How low can the lattice energy of rigid-ion TiOTe be, over all crystal structures?

Ions are modelled as classical hard spheres with central point charges: Ti⁴⁺ of radius 0.6 Å, O²⁻ of radius 1.4 Å and Te²⁻ of radius 2.2 Å. Two ions that don't overlap have the energy Z_i Z_j/r, with r in Å, so the unit is e²/(4πε₀ Å), about 14.4 eV. The radii only define a model, which needn't reproduce a real compound. Bound E₀, the infimum of the Ewald energy per formula unit over all periodic arrangements with the composition TiOTe, at any density and with any cell.

Bounds are rounded outwards (lower ones down, upper ones up), and the separate crystals' energies up. Gaps come from the printed bounds, as does the final percentage saved, which is rounded up.

Onsager spreads each charge over its ion's surface. By Newton's theorem no pair energy changes, and the total with the self-energies Z²/(2R) is a nonnegative field energy. So E₀ ≥ −(16/0.6 + 4/1.4 + 4/2.2)/2 ≈ −(26.6667 + 2.8571 + 1.8182)/2 ≥ −15.68. Shells of like sign may overlap, since that only lowers their repulsion. So the cations' shells can grow by δ if the anions' shrink by δ. The best δ solves 16/(0.6 + δ)² = 4/(1.4 − δ)² + 4/(2.2 − δ)², and δ = 0.69 gives E₀ ≥ −(16/1.29 + 4/0.71 + 4/1.51)/2 ≈ −(12.4031 + 5.6338 + 2.649)/2 ≥ −10.35.

The contact distances are Ti–Ti 1.2, Ti–O 2, Ti–Te 2.8, O–O 2.8, O–Te 3.6, Te–Te 4.4, and the radius ratios are 0.43 and 0.27. Each structure type (or its antitype) below has its free parameters tuned within a range and is shrunk until ions touch. Only the nearest shells are listed.
type | O around Ti | Te around Ti | touching, to 0.5% | volume (Å³) | E, at most
PbFCl (c/a = 2) | 4 at 2.52, 8 at 5.07 | 4 at 3.51, 1 at 4.07 | O–Te, Te–Te | 85.5 | −6.756
half-Heusler | 4 at 3.12, 12 at 5.97 | 4 at 3.12, 12 at 5.97 | O–Te | 93.3 | −6.464
The first is P4/nmm (origin choice 1) with a = 4.403 and c/a = 2.003, Ti at (0, 1/2, 0.138), O at (0, 0, 0), Te at (0, 1/2, 0.677). Separate crystals, (1/2) TiO₂ (rutile type, −9.5309 each) + (1/2) TiTe₂ (ideal cristobalite type, −6.3619 each), give −7.946, which is lower.
The PbFCl type lies 3.594 above the better smearing bound. No shells overlap in it, so all of that is field energy.

More generally, replace each pair energy by a smooth h_ij(r) that is no larger beyond contact. If the matrix of Fourier transforms ĥ_ij(k) is positive semidefinite, the sum of h over all pairs and self-pairs is a sum of squares over k, so E₀ ≥ −[h_TiTi(0) + h_OO(0) + h_TeTe(0)]/2. A semidefinite program takes h_ij as a Gaussian-smoothed pair energy plus a polynomial in r² times a Gaussian, and interval arithmetic verifies it. Its dual is the relaxed optimum, a set of neighbour shells (uncertified, and counted only above 0.02 neighbours) that no crystal need have. Gaps are relative to the best lattice energy found.
method | O touching Ti | Te touching Ti | h_TiTi(0), h_OO(0), h_TeTe(0) | lower bound | gap | seconds (per Gaussian width)
ionic radii | – | – | 26.667, 2.857, 1.818 | −15.68 | 97% | –
shifted radii | – | – | 12.403, 5.634, 2.649 | −10.35 | 30% | –
degree 3 | 4.15 | 2.92 | 9.219, 5.829, 2.744 | −8.896 | 12% | 0.6
degree 7 | 3.42 | 2.34 | 8.9938, 5.4722, 2.6241 | −8.546 | 7.6% | 1.3
degree 15 | 3.37 | 2.27 | 9.028, 5.404, 2.591 | −8.512 | 7.1% | 2.8
degree 23 | 3.36 | 2.26 | 9.02654, 5.40415, 2.59132 | −8.512 | 7.1% | 4.5
So −8.512 ≤ E₀ ≤ −7.946.

nearest shells | relaxed optimum | PbFCl type
Ti around Ti | 8.63 at 3.96, 7.43 at 5.00 | 4 at 3.95, 4 at 4.40
O around Ti | 3.36 at 2.00, 12.3 at 4.08 | 4 at 2.52, 8 at 5.07
Te around Ti | 2.26 at 2.80, 6.27 at 4.89 | 4 at 3.51, 1 at 4.07
O around O | 8.96 at 2.80, 10.9 at 4.33 | 4 at 3.11, 4 at 4.40
Te around O | 6.74 at 3.60, 4.06 at 5.16 | 4 at 3.60, 8 at 5.69
Te around Te | 6.51 at 6.00, 9.66 at 8.44 | 8 at 4.40–4.41, 4 at 6.23
Without the hard cores between like charges, the bound falls to −9.32, and the optimum has O–O pairs at 1.89 and O–Te pairs at 2.88.

So forming TiOTe from the separate crystals above can save at most 7.2% of their lattice energy.